Size consistency of a 2-RDM bound: the π electrons of trans-dichloroethylene with its C3–Cl4 bond stretched to 2.20 Å, far from a copy

A. trans-dichloroethylene (C₂H₂Cl₂, SMILES Cl/C=C/Cl, with its heavy atoms numbered from the left), with its C3–Cl4 bond stretched from 1.71 to 2.20 Å. Bond lengths in Å: C2–C3 1.32. We keep 6 electrons in 4 localized RHF/6-31G* orbitals, and freeze the other 42. Filled in the mean field: 1 = p(Cl1), 2 = π(C2–C3), 3 = p(Cl4). Empty: 4 = π*(C2–C3).

B is a copy of A, with orbitals 5, 6, 7 and 8.

H = Σ h_pq E_pq + ½ Σ (pq|rs)(E_pq E_rs − δ_qr E_ps), where E_pq = a_p†a_q + b_p†b_q, and a and b annihilate up and down electrons. Our bounds are for this finite model, defined by these rounded integrals, with h_pq = h_qp, (pq|rs) = (qp|rs) = (rs|pq) and all others zero. All energies are in millihartree.
h11 = −1712, h22 = −1784, h33 = −1587, h44 = −1482, h55 = −1712, h66 = −1784, h77 = −1587, h88 = −1482, h12 = −61, h13 = 8, h14 = −30, h23 = −18, h24 = −21, h34 = 16, h56 = −61, h57 = 8, h58 = −30, h67 = −18, h68 = −21, h78 = 16
(11|11) = 520, (11|22) = 234, (11|33) = 112, (11|44) = 249, (22|22) = 471, (22|33) = 195, (22|44) = 469, (33|33) = 523, (33|44) = 195, (44|44) = 493, (55|55) = 520, (55|66) = 234, (55|77) = 112, (55|88) = 249, (66|66) = 471, (66|77) = 195, (66|88) = 469, (77|77) = 523, (77|88) = 195, (88|88) = 493
(12|12) = 5, (14|14) = 15, (23|23) = 1, (24|24) = 138, (34|34) = 3, (56|56) = 5, (58|58) = 15, (67|67) = 1, (68|68) = 138, (78|78) = 3
(11|12) = 9, (11|13) = 1, (11|14) = −46, (11|23) = −4, (11|24) = 41, (11|34) = −9, (22|12) = −1, (22|13) = −3, (22|14) = 36, (22|23) = −3, (22|24) = −4, (22|34) = −17, (33|12) = −5, (33|13) = 2, (33|14) = 13, (33|23) = 2, (33|24) = −29, (33|34) = 25, (44|12) = 1, (44|13) = −3, (44|14) = 36, (44|23) = −3, (44|24) = 8, (44|34) = −18, (55|56) = 9, (55|57) = 1, (55|58) = −46, (55|67) = −4, (55|68) = 41, (55|78) = −9, (66|56) = −1, (66|57) = −3, (66|58) = 36, (66|67) = −3, (66|68) = −4, (66|78) = −17, (77|56) = −5, (77|57) = 2, (77|58) = 13, (77|67) = 2, (77|68) = −29, (77|78) = 25, (88|56) = 1, (88|57) = −3, (88|58) = 36, (88|67) = −3, (88|68) = 8, (88|78) = −18
(12|23) = −1, (12|24) = 21, (12|34) = −1, (13|14) = −1, (14|24) = −5, (14|34) = −1, (23|24) = −9, (24|34) = −4, (56|67) = −1, (56|68) = 21, (56|78) = −1, (57|58) = −1, (58|68) = −5, (58|78) = −1, (67|68) = −9, (68|78) = −4

A and B are so far apart that they don't interact, but we treat them as one system, with one electron removed, so N = 11. Does the error of a lower bound add over the two, and how cheaply can we bound the energy E of the lowest doublet to within 1.5, using no density matrix that covers a whole molecule? The variational 2-RDM (two-electron reduced density matrix) lower bound, or bootstrap, is a semidefinite program. Its unknowns are the one- and two-body moments (expectation values), and it minimizes ⟨H⟩ under conditions that the true state meets. The moments that it finds, the minimizer, need not be those of any state. They can be taken real, and averaged over spin rotations, the changes of orbitals' signs that leave H unchanged and a common phase of A's orbitals. For an open shell, averaging over rotations makes the program smaller but the bound weaker. We start with the sum rules ⟨N⟩ = 11, ⟨E_pq N⟩ = 11⟨E_pq⟩ and ⟨S²⟩ = ¾, and with ⟨O†O⟩ ≥ 0 for every O that removes two electrons (the P condition), adds two (Q) or moves one (G). At each step we try further conditions, going on to larger ones, up to a limit, if none gains much. We shortlist them by their results, and from that list keep the cheapest that meets the target, or else the cheapest that gains at least half as much as the best.

For orbital 1, say, α1 = a1†a1, β1 = b1†b1, α1′ = 1 − α1, n1 = E11, m1 = 2 − n1, S1 is its spin, and z1, s1 and d1 project on zero, single and double occupation. A configuration lists the number of electrons in each orbital. The upper bound comes from a trial state, here an equal mixture of the two degenerate lowest doublet eigenvectors, at −12644.42. Its main configurations, with their weights rounded down, are 22202120 20.4%, 21202220 20.4%, 22202210 14.0%, 22102220 14.0%, 22201220 11.9%, 12202220 11.9%. Numbers are computed in floating point unless they are called proved. Proved bounds are rounded outwards. Unproved energies and gains can be off by 1 in their last digit, as we round them so that they add up. Working uses the printed numbers, an expectation value given without working uses the unrounded moments, and a 0 may be a small number rounded.

The best way to share the electrons is A with 5 electrons and spin ½, at −6115.67, and B with 6 electrons and spin 0, at −6528.75, or the reverse. On each alone, P, Q and G leave gaps of 3.15 and 0.00, which add up to 3.15. H has no terms that link A and B, so equally good minimizers can differ in the moments that do, and a difference or violation there may cost no energy.

Step 1. P, Q and G give −12684.98, which leaves a gap of 40.56. We show a few of the moments, rounded, in units of 10⁻³. We mostly pick ones that differ a lot from the trial state's, or that a test below depends on.
moment | meaning | trial state | minimizer
m2 | holes in π(C2–C3) of A | 278 | 361
m6 | holes in π(C2–C3) of B | 278 | 361
m2n4 | holes in π(C2–C3) of A times electrons in π*(C2–C3) of A | 122 | 224
m3n4 | holes in p(Cl4) of A times electrons in π*(C2–C3) of A | 12 | 52
m5n8 | holes in p(Cl1) of B times electrons in π*(C2–C3) of B | 15 | 77
m6n8 | holes in π(C2–C3) of B times electrons in π*(C2–C3) of B | 122 | 224
E42² | a pair from π(C2–C3) of A to π*(C2–C3) of A | −291 | −380
Against the trial state, the minimizer changes the terms of H that move no electrons by −10.6. Among the others, it saves most on moving a pair from π(C2–C3) of A to π*(C2–C3) of A (−12.3), then a pair from π(C2–C3) of B to π*(C2–C3) of B (−12.3).

From the trial state to the minimizer, A's mean number of electrons goes 5.5000 → 5.5000, its variance 0.2500 → 0.0614 and its squared spin 0.3750 → 0.3710. A's energy changes by −20.28, and B's by −20.28.

At each step we separately build a bound on each molecule's own energy, and may reserve a numbered test for one of them, even if other kinds of test promise more. To find the other numbered tests, we scan thousands of simple inequalities at the minimizer, and pick a few that it breaks, favouring short ones with a large estimated gain.

(1) X = m5 + m6 + m7 − n8, or 6 less the electrons in molecule B, takes integer values, so X² ≥ X.
⟨X⟩ = ⟨m5 + m6 + m7 − n8⟩ = 158 + 361 + 101 − 120 = 500
⟨X²⟩ = ⟨m5 + m6 + m7 + n8 + 2 z5 + 2 z6 + 2 z7 + 2 d8 + 2 m5m6 + 2 m5m7 − 2 m5n8 + 2 m6m7 − 2 m6n8 − 2 m7n8⟩ = 158 + 361 + 101 + 120 + 2(3) + 2(40) + 2(0) + 2(57) + 2(14) + 2(16) − 2(77) + 2(9) − 2(224) − 2(52) = 312
⟨½X(X − 1)⟩ = ½(312) − ½(500) = −94, which is impossible. The trial state gives 0.

(2) An odd number of electrons in p(Cl1) of A, π(C2–C3) of A and π*(C2–C3) of A leaves a net spin. With Y = m1 + m2 + 2 m3 − n4 − 1 and T = S1 − S2 + S4, Y + 2Tz is odd, so its square is at least 1, and averaging over rotations gives 3Y² + 4T² ≥ 3.
⟨Y²⟩ = ⟨1 − m1 − m2 + 3 n4 + 2 z1 + 2 z2 + 8 z3 + 2 d4 + 2 m1m2 + 4 m1m3 − 2 m1n4 + 4 m2m3 − 2 m2n4 − 4 m3n4⟩ = 1000 − 158 − 361 + 3(120) + 2(3) + 2(40) + 8(0) + 2(57) + 2(14) + 4(16) − 2(77) + 4(9) − 2(224) − 4(52) = 359
⟨T²⟩ = ⟨¾ s1 + ¾ s2 + ¾ s4 − 2 S1·S2 + 2 S1·S4 − 2 S2·S4⟩ = ¾(152) + ¾(281) + ¾(6) − 2(−2) + 2(−5) − 2(1) ≈ 321
⟨3Y² + 4T² − 3⟩ = 3(359) + 4(321) − 3000 = −639, which is impossible. The trial state gives 19.3.

(3) Let F be the part of H on molecule B.
Diagonalizing it for each number of electrons and spin that can occur there, and rounding down to eighths, shows that F is at least: (0, 0) 0, (1, ½) −1822.5, (2, 0) −3316.5, (2, 1) −3284.125, (3, ½) −4593.25, (3, 3/2) −4548.375, (4, 0) −5511.75, (4, 1) −5503.75, (4, 2) −5273, (5, ½) −6115.75, (5, 3/2) −5886.625, (6, 0) −6528.875, (6, 1) −6337.5, (7, ½) −6314.5, (8, 0) −5631.
With X = n5 + n6 + n7 + n8 − 5, it follows that F ≥ L = −6115.875 − 413 X. This is a subsystem constraint.
As plain numbers, the minimizer has ⟨F⟩ = −6342.49 and ⟨X⟩ = 0.5, so ⟨F − L⟩ = −6342.49 + 6115.875 + 413(0.5) = −20.115, which is impossible. The trial state gives 0.17.

Erdahl's T1 condition is ⟨O†O + OO†⟩ ≥ 0 for any sum O of products of three annihilators. The three-body terms cancel. T2 is like T1, but for products of a creator followed by two annihilators. T2′ extends T2 by letting each of its two squares add its own single annihilators, on any of the same orbitals, to O. Braces limit O to some orbitals. Three sets in braces give the orbitals for each of O's three factors. Doublet or quartet limits O to that spin. We can ask that a few orbitals have a positive reduced density matrix, with only the electron numbers and spins that the other orbitals can complete. Its higher moments are new unknowns, shared with any other condition on those orbitals.
A condition's cost is its number of Lagrange multipliers: one for an equation or inequality, and r(r + 1)/2 for each spin block with r rows, which makes 6304 for P, Q and G. Its least eigenvalue is that of its matrix at the current minimizer, in the moments' units, with a row for each distinct product of operators. Its gain is the rise in the bound when we add it and solve again. A density matrix has a row for each allowed state. Higher moments are chosen to make the least eigenvalue as large as possible, even where kept conditions share them.
We usually include T1 or T2 on one whole molecule, drawn at random. To search for good orbitals for another condition, we estimate the gains of many choices, solve with up to three of the most promising, and list the best. Other candidates may just take the orbitals of a numbered test. In all we solve with 13 conditions, and list 9.
condition | cost | least eigenvalue | gain
(2) alone | 1 | – | 6.34
(1) alone | 1 | – | 29.01
(3) alone | 1 | – | 18.77
density matrices of {1,2,4} and {5,6,8} | 208 | −2.0 | 19.45
T2′ on {5,6,8} | 606 | −15 | 1.38
T2′ on {5,7,8}†{5,6,8}{5,6,8} | 675 | −16 | 1.42
doublet T1 on {2,6}{4,8}{1,2,3,5,6,7} | 820 | −31 | 19.15
T2 on {1,2,3,4,5,8}†{8}{5,6,7} | 837 | −13 | 1.01
T2 on {1,2,3,4} | 2380 | −16 | 1.94
We keep (1) alone, and the gap falls to 11.55.

Step 2. The unit is now 10⁻⁴.
moment | meaning | trial state | minimizer
m3n8 | holes in p(Cl4) of A times electrons in π*(C2–C3) of B | 127 | 269
m6n8 | holes in π(C2–C3) of B times electrons in π*(C2–C3) of B | 1222 | 1504
n4n8 | electrons in π*(C2–C3) of A times electrons in π*(C2–C3) of B | 41 | 679
S2·S3 | spin correlation of π(C2–C3) of A and p(Cl4) of A | 0 | −86
E42² | a pair from π(C2–C3) of A to π*(C2–C3) of A | −2908 | −3163

A's mean number of electrons goes 5.5000 → 5.5000, its variance 0.2500 → 0.2500 and its squared spin 0.3750 → 0.3538. A's energy changes by −5.776, and B's by −5.776.

(4) An odd number of electrons in p(Cl1) of B, π(C2–C3) of B and π*(C2–C3) of B leaves a net spin. With Y = 2 m3 + m5 + m6 − n8 − 1 and T = S5 + S6 + S8, Y + 2Tz is odd, so 3Y² + 4T² ≥ 3.
⟨Y²⟩ = ⟨1 − m5 − m6 + 3 n8 + 8 z3 + 2 z5 + 2 z6 + 2 d8 + 4 m3m5 + 4 m3m6 − 4 m3n8 + 2 m5m6 − 2 m5n8 − 2 m6n8⟩ = 10000 − 1406 − 3059 + 3(783) + 8(6) + 2(23) + 2(290) + 2(368) + 4(9) + 4(82) − 4(269) + 2(260) − 2(387) − 2(1504) = 5320
⟨T²⟩ = ⟨¾ s5 + ¾ s6 + ¾ s8 + 2 S5·S6 + 2 S5·S8 + 2 S6·S8⟩ = ¾(1359) + ¾(2480) + ¾(47) + 2(−40) + 2(−53) + 2(5) = 2738.5
⟨3Y² + 4T² − 3⟩ = 3(5320) + 4(2738.5) − 30000 = −3086, which is impossible. The trial state gives 152.

(5) X = m3 + m6 − n8, or 4 less the electrons in p(Cl4) of A, π(C2–C3) of B and π*(C2–C3) of B, takes integer values, so X² ≥ X.
⟨X⟩ = ⟨m3 + m6 − n8⟩ = 1318 + 3059 − 783 = 3594
⟨X²⟩ = ⟨m3 + m6 + n8 + 2 z3 + 2 z6 + 2 d8 + 2 m3m6 − 2 m3n8 − 2 m6n8⟩ = 1318 + 3059 + 783 + 2(6) + 2(290) + 2(368) + 2(82) − 2(269) − 2(1504) = 3106
⟨½X(X − 1)⟩ = ½(3106) − ½(3594) = −244, which is impossible. The trial state gives 18.7.

We solve with 10 conditions, and list 7.
condition | cost | least eigenvalue | gain
(4) alone | 1 | – | 1.61
density matrix of {3,6,8} | 104 | −5.8 | 1.38
T2 on {3,4,8}†{4}{1,2,3} | 216 | −113 | 0.90
T1 on {1,2,3,4} | 220 | −147 | 2.54
density matrices of {1,3,4}, {5,6,8} and {5,7,8} | 312 | −12 | 3.79
T2′ on {2,3,4,8}†{4}{1,2,3} | 673 | −113 | 1.22
density matrix of {1,2,4,8} | 847 | −3.9 | 2.85
We keep T1 on {1,2,3,4}, and the gap falls to 9.01.

Step 3.
moment | meaning | trial state | minimizer
m3 | holes in p(Cl4) of A | 1532 | 837
m6 | holes in π(C2–C3) of B | 2778 | 3606
z6 | π(C2–C3) of B empty | 288 | 244
m6n8 | holes in π(C2–C3) of B times electrons in π*(C2–C3) of B | 1222 | 1430
E65 | an electron from p(Cl1) of B to π(C2–C3) of B | 1686 | 2241

A's mean number of electrons goes 5.5000 → 5.6816, its variance 0.2500 → 0.2170 and its squared spin 0.3750 → 0.2332. A's energy changes by −75.355, and B's by +66.345.

(6) This tests a diagonal element of T1 on π(C2–C3) of B and π*(C2–C3) of B, with u = a6b6a8, writing (u,v) for ⟨u†v + vu†⟩.
(u,u) = ⟨α6β6α8 + α6′β6′α8′⟩ = ⟨½ n8 + z6 − ½ m6n8⟩ = ½(741) + 244 − ½(1430) = −100.5, which is impossible. The trial state gives 8.

We solve with 11 conditions, and list 8.
condition | cost | least eigenvalue | gain
(6) alone | 1 | – | 0.79
(6) for every choice of orbitals | 56 | – | 0.79
T2′ on {5,7,8}†{8}{5,7} | 192 | −55 | 0.83
density matrices of {5,6,8} and {5,7,8} | 208 | −13 | 5.27
T1 on {5,6,7,8} | 220 | −190 | 6.02
density matrices of {1,3,4}, {5,6,8} and {5,7,8} | 312 | −13 | 5.82
T2 on {4,5,6,7,8}†{8}{5,6,7,8} | 750 | −91 | 1.67
density matrix of {3,5,7,8} | 847 | −1.6 | 1.28
The last addition has raised the gain of the density matrices of {1,3,4}, {5,6,8} and {5,7,8} from 3.79 to 5.82. We keep the density matrices of {5,6,8} and {5,7,8}, and the gap falls to 3.74.

Step 4.
moment | meaning | trial state | minimizer
m2m3 | holes in π(C2–C3) of A times holes in p(Cl4) of A | 109 | 65
n4m5 | electrons in π*(C2–C3) of A times holes in p(Cl1) of B | 112 | 325
n4n8 | electrons in π*(C2–C3) of A times electrons in π*(C2–C3) of B | 41 | 316
S5·S7 | spin correlation of p(Cl1) of B and p(Cl4) of B | 1 | −82
E42² | a pair from π(C2–C3) of A to π*(C2–C3) of A | −2908 | −3093
Against the trial state, the minimizer changes the terms of H that move no electrons by +1.3. Among the others, it saves most on moving a pair from π(C2–C3) of A to π*(C2–C3) of A (−2.6), then a pair from π(C2–C3) of B to π*(C2–C3) of B (−1.0), then an electron from π(C2–C3) of B to π*(C2–C3) of B (−0.8).

A's mean number of electrons goes 5.5000 → 5.5414, its variance 0.2500 → 0.2483 and its squared spin 0.3750 → 0.3360. A's energy changes by −18.53, and B's by +14.79.

(7) An odd number of electrons in π(C2–C3) of A, p(Cl4) of A and π*(C2–C3) of A leaves a net spin. With Y = m2 + m3 − n4 + 2 m5 − 1 and T = S2 + S3 + S4, Y + 2Tz is odd, so 3Y² + 4T² ≥ 3.
⟨Y²⟩ = ⟨1 − m2 − m3 + 3 n4 + 2 z2 + 2 z3 + 2 d4 + 8 z5 + 2 m2m3 − 2 m2n4 + 4 m2m5 − 2 m3n4 + 4 m3m5 − 4 n4m5⟩ = 10000 − 2545 − 1438 + 3(682) + 2(295) + 2(4) + 2(321) + 8(7) + 2(65) − 2(1260) + 4(130) − 2(105) + 4(15) − 4(325) = 6039
⟨T²⟩ = ⟨¾ s2 + ¾ s3 + ¾ s4 + 2 S2·S3 + 2 S2·S4 + 2 S3·S4⟩ = ¾(1955) + ¾(1429) + ¾(39) + 2(−16) + 2(0) + 2(−27) ≈ 2481
⟨3Y² + 4T² − 3⟩ = 3(6039) + 4(2481) − 30000 = −1959, which is impossible. The trial state gives 614. Mixing in 1959/2573 ≈ 76% of the trial state would repair it, so alone it can close at most that much of the gap.

We solve with 7 conditions, and list 5.
condition | cost | least eigenvalue | gain
(7) alone | 1 | – | 0.62
doublet T1 on {6,7}{7,8}{5,6,8} | 120 | −76 | 1.34
T2 on {5,6}†{6,7,8}{6,7,8} | 192 | −34 | 0.07
T2′ on {5,6,7}†{6}{7,8} | 231 | −45 | 0.05
density matrix of {1,3,4,5} | 847 | −0.77 | 0.55
We keep doublet T1 on {6,7}{7,8}{5,6,8}, and the gap falls to 2.40.

Step 5.
moment | meaning | trial state | minimizer
m6 | holes in π(C2–C3) of B | 2778 | 2385
n4 | electrons in π*(C2–C3) of A | 661 | 636
n4n8 | electrons in π*(C2–C3) of A times electrons in π*(C2–C3) of B | 41 | 467
S3·S4 | spin correlation of p(Cl4) of A and π*(C2–C3) of A | −12 | −35
E86² | a pair from π(C2–C3) of B to π*(C2–C3) of B | −2908 | −3108

A's mean number of electrons goes 5.5000 → 5.4230, its variance 0.2500 → 0.2441 and its squared spin 0.3750 → 0.4231. A's energy changes by +30.23, and B's by −32.63.

(8) The spin of π*(C2–C3) of A can't pair fully with p(Cl1) of A and p(Cl4) of A at once. They have spin j ≤ 1, and its product with a spin ½ is at least −(j + 1)/2. So S4·(S1 + S3) ≥ −s4.
⟨s4 + S1·S4 + S3·S4⟩ = 53 + (−42) + (−35) = −24, which is impossible. The trial state gives 27. So alone it can close at most 24/51 ≈ 47% of the gap.

We solve with 9 conditions, and list 7.
condition | cost | least eigenvalue | gain
(8) alone | 1 | – | 0.10
(8) for every choice of orbitals | 168 | – | 0.10
doublet T1 on {5,6}{5,7,8}{6,7,8} | 171 | −12 | 0.12
density matrices of {1,2,4} and {1,3,4} | 208 | −2.5 | 0.84
T2′ on {1,3,4} | 606 | −28 | 0.38
T2 on {1,3,4}†{1,4}{2,3,4} | 681 | −33 | 0.44
T2 on {5,6,7,8} | 2380 | −27 | 0.23
We keep the density matrices of {1,2,4} and {1,3,4}, and the gap falls to 1.56.

Step 6.
moment | meaning | trial state | minimizer
m6m7 | holes in π(C2–C3) of B times holes in p(Cl4) of B | 109 | 45
m6n8 | holes in π(C2–C3) of B times electrons in π*(C2–C3) of B | 1222 | 1247
n4n8 | electrons in π*(C2–C3) of A times electrons in π*(C2–C3) of B | 41 | 459
S2·S6 | spin correlation of π(C2–C3) of A and π(C2–C3) of B | 0 | 38
E86 | an electron from π(C2–C3) of B to π*(C2–C3) of B | −23 | −69

A's mean number of electrons goes 5.5000 → 5.5062, its variance 0.2500 → 0.2500 and its squared spin 0.3750 → 0.3659. A's energy changes by −3.25, and B's by +1.69.

(9) X = m6 + m7 − n8, or 4 less the electrons in π(C2–C3) of B, p(Cl4) of B and π*(C2–C3) of B, takes integer values, so X² ≥ X.
⟨X⟩ = ⟨m6 + m7 − n8⟩ = 2699 + 1635 − 678 = 3656
⟨X²⟩ = ⟨m6 + m7 + n8 + 2 z6 + 2 z7 + 2 d8 + 2 m6m7 − 2 m6n8 − 2 m7n8⟩ = 2699 + 1635 + 678 + 2(292) + 2(3) + 2(299) + 2(45) − 2(1247) − 2(118) = 3560
⟨½X(X − 1)⟩ = ½(3560) − ½(3656) = −48, which is impossible. The trial state gives 10.1.

We solve with 11 conditions, and list 8.
condition | cost | least eigenvalue | gain
(9) for every choice of orbitals | 56 | – | 0.16
doublet T1 on {5,8}{5,6,7}{6,7,8} | 171 | −14 | 0.15
density matrices of {1,2,3}, {2,4,8} and {4,6,8} | 312 | −4.7 | 0.01
T2 on {5,6,7,8}†{8}{5,6,7,8} | 484 | −9.4 | 0.03
T2 on {1,3,4}†{1,4}{2,3,4} | 681 | −5.9 | 0.01
T2′ on {5,6,7,8}†{5,6}{5,8} | 744 | −16 | 0.06
density matrix of {4,5,6,8} | 847 | −1.3 | 0.00
T2 on {1,2,3,4} | 2380 | −21 | 0.20
The last addition has cut the gain of T2 on {1,3,4}†{1,4}{2,3,4} from 0.44 to 0.01. We keep (9) for every choice of orbitals, and the gap falls to 1.40.

In place of our additions, the density matrices of {1,2,3,4} and {5,6,7,8} would treat each molecule exactly, cost 1694 and leave 0.00. Since H conserves A's number of electrons, we could also fix it with further sum rules, and take the least of the bounds for all possible numbers. For those nearest the trial state's, P, Q and G alone then give −11830.22 for 4, −12647.61 for 5, −12647.61 for 6 and −11830.22 for 7.

Our six additions cost 813, and meet the target. Leaving out each addition in turn would lose 0.28, 0.87, 2.44, 0.73, 0.92 and 0.16. For comparison, P, Q and G would leave 7.34 with all of T1 at a cost of 15792, or 32.55 with all of T2′ at a cost of 164856.

For the member of the multiplet with Sz = S, which S₊ annihilates, instead of the average over rotations, P, Q and G alone would cost 18200 and leave an energy gap of 24.87.

For the conditions that we kept, the Lagrange multipliers write H as a constant plus terms with nonnegative expectation values (a sum-of-squares certificate, too long to print). Rounding them and the trial state, checking in exact arithmetic and rounding the result outwards proves −12645.82 ≤ E ≤ −12644.41.
Evaluating the certificate in the trial state shows where the remaining gap is, rounded so as to add up: 0.08 in P, 0.04 in Q, 0.24 in G, 0.31 in T1 on {1,2,3,4}, 0.19 in the density matrices of {5,6,8} and {5,7,8}, 0.32 in doublet T1 on {6,7}{7,8}{5,6,8}, 0.14 in the density matrices of {1,2,4} and {1,3,4} and 0.08 in (9) for every choice of orbitals. The other condition has under 0.01.